Replacing the long-range repulsion in an 11-dot piece of the triangular lattice by a short-range lower bound

The dots, with one orbital each, lie on a triangular grid:

 1   2
   3   4       5
     6   7   8   9
      10  11

The 18 nearest-neighbour bonds are 1–2–3–4, 6–7–8–9, 10–11, 1–3, 2–4, 3–6, 4–6, 4–7, 5–8, 5–9, 6–10, 7–10, 7–11 and 8–11. The Hamiltonian is H = −t Σ hᵢⱼ + U Σ nᵢ↑nᵢ↓ + Σ Vᵢⱼnᵢnⱼ, where hᵢⱼ = Σσ (c†ᵢσ cⱼσ + h.c.) hops along a bond. Here t = 1 and U = 4, so energies are in units of t. The last sum has each pair of dots once. At r spacings apart, Vᵢⱼ is 1/r rounded to 0.01.

E₀ is the lowest energy of this finite extended Hubbard model with three electrons. How much of the repulsion can a short-range model keep, while staying below it as an operator?

Bounds are rounded outwards (lower ones down, upper ones up), and the uniform repulsion W is rounded down. Errors come from the printed numbers.

Up to one-body terms the repulsion is ½Σᵢⱼ Vᵢⱼnᵢnⱼ, with Vᵢᵢ = U. Some of its rows are:
dot 1: 4.00, 1.00, 1.00, 0.58, 0.28, 0.50, 0.38, 0.29, 0.23, 0.33, 0.28
dot 2: 1.00, 4.00, 1.00, 1.00, 0.38, 0.58, 0.50, 0.38, 0.29, 0.38, 0.33
dot 3: 1.00, 1.00, 4.00, 1.00, 0.33, 1.00, 0.58, 0.38, 0.28, 0.50, 0.38
dot 4: 0.58, 1.00, 1.00, 4.00, 0.50, 1.00, 1.00, 0.58, 0.38, 0.58, 0.50
dot 5: 0.28, 0.38, 0.33, 0.50, 4.00, 0.38, 0.58, 1.00, 1.00, 0.38, 0.50
dot 6: 0.50, 0.58, 1.00, 1.00, 0.38, 4.00, 1.00, 0.50, 0.33, 1.00, 0.58

Put xᵢ = nᵢ − ρᵢ, with ρ = (0.19, 0.27, 0.36, 0.31, 0.18, 0.31, 0.37, 0.35, 0.2, 0.22, 0.24) rounded from the density of H's numerical ground state, so that Σxᵢ = 0; all eigenvalues below are on such neutral vectors. If V − W is positive semidefinite on them, dropping ½x·(V − W)x can only lower the energy. This is Onsager's argument, and it leaves the repulsion W and a one-body potential. The simpler model's ground state, tried in the full H, also gives an upper bound. A uniform on-site W can be as large as V's least eigenvalue, 2.629, whose charge pattern is (0.20, −0.23, −0.24, 0.48, −0.12, 0.05, −0.59, 0.43, −0.13, 0.23, −0.07). With W = 2.62, the dropped term's mean in H's numerical ground state is spread over V's eigenvectors as follows.

eigenvalue v | ⟨x²⟩ along it | ½(v − 2.62)⟨x²⟩
2.629 | 0.3102 | 0.001
2.669 | 0.2809 | 0.007
2.757 | 0.2814 | 0.019
2.901 | 0.2532 | 0.036
3.012 | 0.2071 | 0.041
3.049 | 0.2616 | 0.056
3.325 | 0.2580 | 0.091
3.566 | 0.2208 | 0.104
4.507 | 0.1471 | 0.139
5.404 | 0.0946 | 0.132

A small semidefinite program then chooses, for each of three ranges, a W that is positive semidefinite on neutral vectors and makes that mean nearly least, and V − W ⪰ 0 is checked exactly after rounding. The longest-ranged W is not shown. The table has each entry where some W isn't 0.

dot or pair | V | W on-site | W up to one bond
1 | 4.00 | 2.71 | 3.47
2 | 4.00 | 2.82 | 3.35
3 | 4.00 | 2.70 | 3.24
4 | 4.00 | 2.52 | 3.20
5 | 4.00 | 2.93 | 3.50
6 | 4.00 | 2.61 | 3.22
7 | 4.00 | 2.55 | 3.12
8 | 4.00 | 2.61 | 3.18
9 | 4.00 | 2.96 | 3.52
10 | 4.00 | 2.57 | 3.40
11 | 4.00 | 2.75 | 3.10
1–2 | 1.00 | 0 | 0.45
1–3 | 1.00 | 0 | 0.44
2–3 | 1.00 | 0 | 0.36
2–4 | 1.00 | 0 | 0.34
3–4 | 1.00 | 0 | 0.28
3–6 | 1.00 | 0 | 0.31
4–6 | 1.00 | 0 | 0.29
4–7 | 1.00 | 0 | 0.29
5–8 | 1.00 | 0 | 0.39
5–9 | 1.00 | 0 | 0.59
6–7 | 1.00 | 0 | 0.31
6–10 | 1.00 | 0 | 0.40
7–8 | 1.00 | 0 | 0.22
7–10 | 1.00 | 0 | 0.32
7–11 | 1.00 | 0 | 0.27
8–9 | 1.00 | 0 | 0.45
8–11 | 1.00 | 0 | 0.26
10–11 | 1.00 | 0 | 0.36

Each interacting model's energy is certified by Cholesky factorization in every spin sector, in about 0.06 s. The best determinant found gives −7.358, which is 0.163 above the last row's upper bound. Errors are measured from that bound, as shares of this correlation energy.

W | largest eigenvalue of V − W | dropped term's mean in H's state | Σ⟨nᵢ↑nᵢ↓⟩ in the simpler model | E₀ ≥ | E₀ ≤ | lower bound's error
none (Hartree) | 5.40 | 3.658 | 0.18 | −11.349 | −7.293 | 2348%
uniform on-site | 2.78 | 0.626 | 0.11 | −8.171 | −7.495 | 399%
on-site | 2.66 | 0.553 | 0.11 | −8.098 | −7.496 | 354%
up to one bond | 1.15 | 0.145 | 0.10 | −7.670 | −7.519 | 91%
up to two bonds | 0.18 | 0.049 | 0.09 | −7.571 | −7.521 | 31%
all of V | 0.00 | 0.000 | 0.09 | −7.522 | −7.521 | –

Cutting V off in the fluctuations x, while keeping the one-body potential, isn't safe. Taking U alone or U and the bonds' Vᵢⱼ as W leaves least eigenvalues of −1.37 and −1.46 in V − W, and gives energies of about −6.568 and −7.359, both above E₀.